Two-dimensional He⁺ in a harmonic wire, odd in x and z: finding a lower bound with a short, complete proof

An electron moves in the xz plane at distance r from a charge 2 fixed at the origin, and at distance ρ from the z axis. A harmonic trap centred on the origin has frequency 0 along z and 0.5 across. E is the lowest level that is odd in x and z. In atomic units
  H = −∇²/2 + V, with V = ρ²/8 − 2/r.
A large variational calculation gives a computed E, which guides the searches but is not used in the proofs. The task is to prove a lower bound without a basis set, and to find an upper bound.

The configurations are 0 ≤ ρ ≤ r. The lowest state is unique and has no nodes beyond those that its symmetry forces, so it is χ times a function of r and ρ², where χ = xz. As ∇²χ = 0, ∇²(χf) = χΔf, where Δf = ∇²f + 2∇χ·∇f/χ. Then, off the axis,
  |∇r|² = 1, |∇ρ|² = 1, ∇r·∇ρ = ρ/r, Δr = 5/r, Δρ = 2/ρ.

The local energy of φ = χ exp(−S) is
  W = Hφ/φ = V + ΔS/2 − |∇S|²/2.
For any state ψ of this form, integration by parts gives ⟨ψ|H − W|ψ⟩ = ∫|∇ψ − ψ∇φ/φ|²/2 ≥ 0, so E ≥ inf W (Barta's inequality). Here S must be finite inside the region. It may have cusps, but no kink across a line, which would add a delta function to W. To be checked by hand, the proof must be short, so allow at most 15 terms in the numerator of W minus a constant, as one fraction in r and ρ. Limits are for ε → 0⁺. Proved bounds are rounded outwards, the window comes from the printed bounds, and its percentage is rounded up.

A beam search adds simple terms to S one at a time, within that limit, with constants sized from the variational calculation. At each step it keeps up to three forms of S, judged by their gap to the computed E and the length of the numerator, and in all it tries about 50. The steps below retrace the start of the winning form, and show in hindsight that all but the last fall short of the final bound. Each new term is compared with others that are picked afterwards, from those that do clearly worse, or from the best few of those that are too long for the search.

Start with S = αr, for which
  W = (5α − 4)/(2r) − α²/2 + ρ²/8.
A search over simple configurations finds a few that bound inf W from above.
  At r = ε, ρ = ε (at the origin, perpendicular to the axis), εW tends to C₁ = 5α/2 − 2, which must not be negative.
  At r = 1/ε, ρ = 0 (far away, along the axis), W tends to W₁ = −α²/2.
So inf W ≤ W₁ + C₁/3 = −α²/2 + 5α/6 − 2/3 = −23/72 − (6α − 5)²/72. Whatever the coefficients, that is at most −0.31.

Some candidates for a term βf, with all the coefficients optimized (computed):
  f | terms in the numerator | best β | inf W
  ln(5 + ρ²) | 7 | 0.72 | −0.02
  ρ⁴/(3 + r²) | 27 | no gain (meaning under about 1% of what is left to gain)
  rρ²/(1 + r) | 14 | 0.18 | 0.07
  ρ²/(10 + r²) | 20 | no gain
  ρ²/(5 + ρ²) | 11 | 0.83 | −0.06
The winning form has f = rρ²/(1 + r), for which Δf = 6r/(1 + r) + 9ρ²/(r(1 + r)) − 11ρ²/(1 + r)² + 2rρ²/(1 + r)³, so that S = αr + βrρ²/(1 + r).
The winning form has one more term, ln(1 + r), which raises inf W to about 0.081 (computed). But no short proof is found beyond this step, so stop here.
This step's optimum has α ≈ 0.897 and β ≈ 0.178, and gives inf W ≈ 0.074. To leave room to round the coefficients, aim for E ≥ 0.07. No short proof of that is found, so settle for E ≥ 0.06. The best bound proved along the way is E ≥ 0.07, with S = 22r/25 + 9rρ²/(50(1 + r)), but its proof is not short enough to check by hand.

Round the coefficients to fractions one at a time, optimizing the rest again. Repeat with larger denominators, and keep the shortest proof found. With S = 9r/10 + 7rρ²/(40(1 + r)),
  ∂S/∂r = 9/10 + 7ρ²/(40(1 + r)) − 7rρ²/(40(1 + r)²) = (36 + 72r + 36r² + 7ρ²)/(40(1 + r)²)
  ∂S/∂ρ = 7rρ/(20(1 + r))
  ΔS = 9/(2r) + 21r/(20(1 + r)) + 63ρ²/(40r(1 + r)) − 77ρ²/(40(1 + r)²) + 7rρ²/(20(1 + r)³)
Multiply W − 0.06 by D = 3200r(1 + r)⁴, which is positive, one part at a time:
  D(V − 0.06) = −6400 − 25792r − 39168r² − 26752r³ + 400rρ² − 7168r⁴ + 1600r²ρ² − 192r⁵ + 2400r³ρ² + 1600r⁴ρ² + 400r⁵ρ²
  DΔS/2 = 7200 + 28800r + 44880r² + 2520ρ² + 33840r³ + 4480rρ² + 12240r⁴ + 1960r²ρ² + 1680r⁵
  D|∇S|²/2 = r(36 + 72r + 36r² + 7ρ²)² + 28rρ²(1 + r)(36 + 72r + 36r² + 7ρ²) + 196r³ρ²(1 + r)²
    = 1296r + 5184r² + 7776r³ + 1512rρ² + 5184r⁴ + 4032r²ρ² + 1296r⁵ + 3724r³ρ² + 245rρ⁴ + 1400r⁴ρ² + 196r²ρ⁴ + 196r⁵ρ²
  N = D(W − 0.06) = 800 + 1712r + 528r² + 2520ρ² − 688r³ + 3368rρ² − 112r⁴ − 472r²ρ² + 192r⁵ − 1324r³ρ² − 245rρ⁴ + 200r⁴ρ² − 196r²ρ⁴ + 204r⁵ρ²
W is lowest near r = 2.2, ρ = 0, so try simple squares, including some that are small there, along with factors that can't be negative in any configuration, and choose among them by linear programming:
  N = r(100 + 197ρ²)(4 − r²)² + r(2 − r)²(28r² + 38ρ² + 7ρ⁴) + 32ρ²(5 − r²)² + r(59r² + 273ρ² + 168rρ² + 7r²ρ²)(r² − ρ²) + 800 + 112r + 528r² + 1720ρ² + 64rρ² + 5r⁵
In the final forms, every term is a product of squares and of factors that are nonnegative in the allowed ranges, so W ≥ 0.06 everywhere, and E ≥ 0.06.

For an upper bound, try ψ = χP exp(−S), with S = αr and P a polynomial. With the parameters optimized (computed), a constant polynomial gives 0.1913. Add up to three more terms, one at a time, for as long as each closes at least 5% of the gap to the computed E and leaves the working short.
For the first of them, eight candidates are tried. The best, and a few of those that do clearly worse, would give:
  ρ²: 0.1420
  ρ⁴: 0.1707
  r² − ρ²: 0.1466
  rρ²: 0.1583
  r³: 0.1658
Keep ρ².
The other seven are tried for the next term, and are listed in the same way:
  r² − ρ²: 0.1356
  r: 0.1191
  r³: 0.1374
  ρ⁴: 0.1256
  r⁴: 0.1370
Keep r.
The other six are tried for the next term, and are listed in the same way:
  r² − ρ²: 0.1191
  r³: 0.1191
  ρ⁴: 0.1171
Keep ρ⁴.

Take S = 4r/3 and P = 260 − 81ρ² + 217r + ρ⁴. By the variational principle E ≤ ⟨WP² + |∇P|²/2⟩/⟨P²⟩, where ⟨X⟩ is the mean of X with weight |χ|² exp(−2S). Here
  W = V + ΔS/2 − |∇S|²/2 = 4/(3r) − 8/9 + ρ²/8
  P² = 67600 + 112840r + 47089r² − 42120ρ² − 35154rρ² + 7081ρ⁴ + 434rρ⁴ − 162ρ⁶ + ρ⁸
  |∇P|²/2 = 47089/2 − 35154ρ²/r + 13122ρ² + 868ρ⁴/r − 648ρ⁴ + 8ρ⁶
Averaged over directions with weight |χ|², ρ² → r²/2, ρ⁴ → 5r⁴/16, ρ⁶ → 7r⁶/32, ρ⁸ → 21r⁸/128 and ρ¹⁰ → 33r¹⁰/256. The radial integral has the weight r⁵, with r from 0 to ∞. Every integrand is then a polynomial times an exponential, and ∫rⁿ exp(−kr) = n!/kⁿ⁺¹.
With the exact means, ⟨P²⟩ ≈ 297070 and ⟨WP² + |∇P|²/2⟩ ≈ 34919, which proves E ≤ 0.1176.

Together, 0.06 ≤ E ≤ 0.1176, a window of 0.0576. The continuum for this symmetry starts at 0.75, so the state is bound, and the window is at most 9.2% of its binding energy.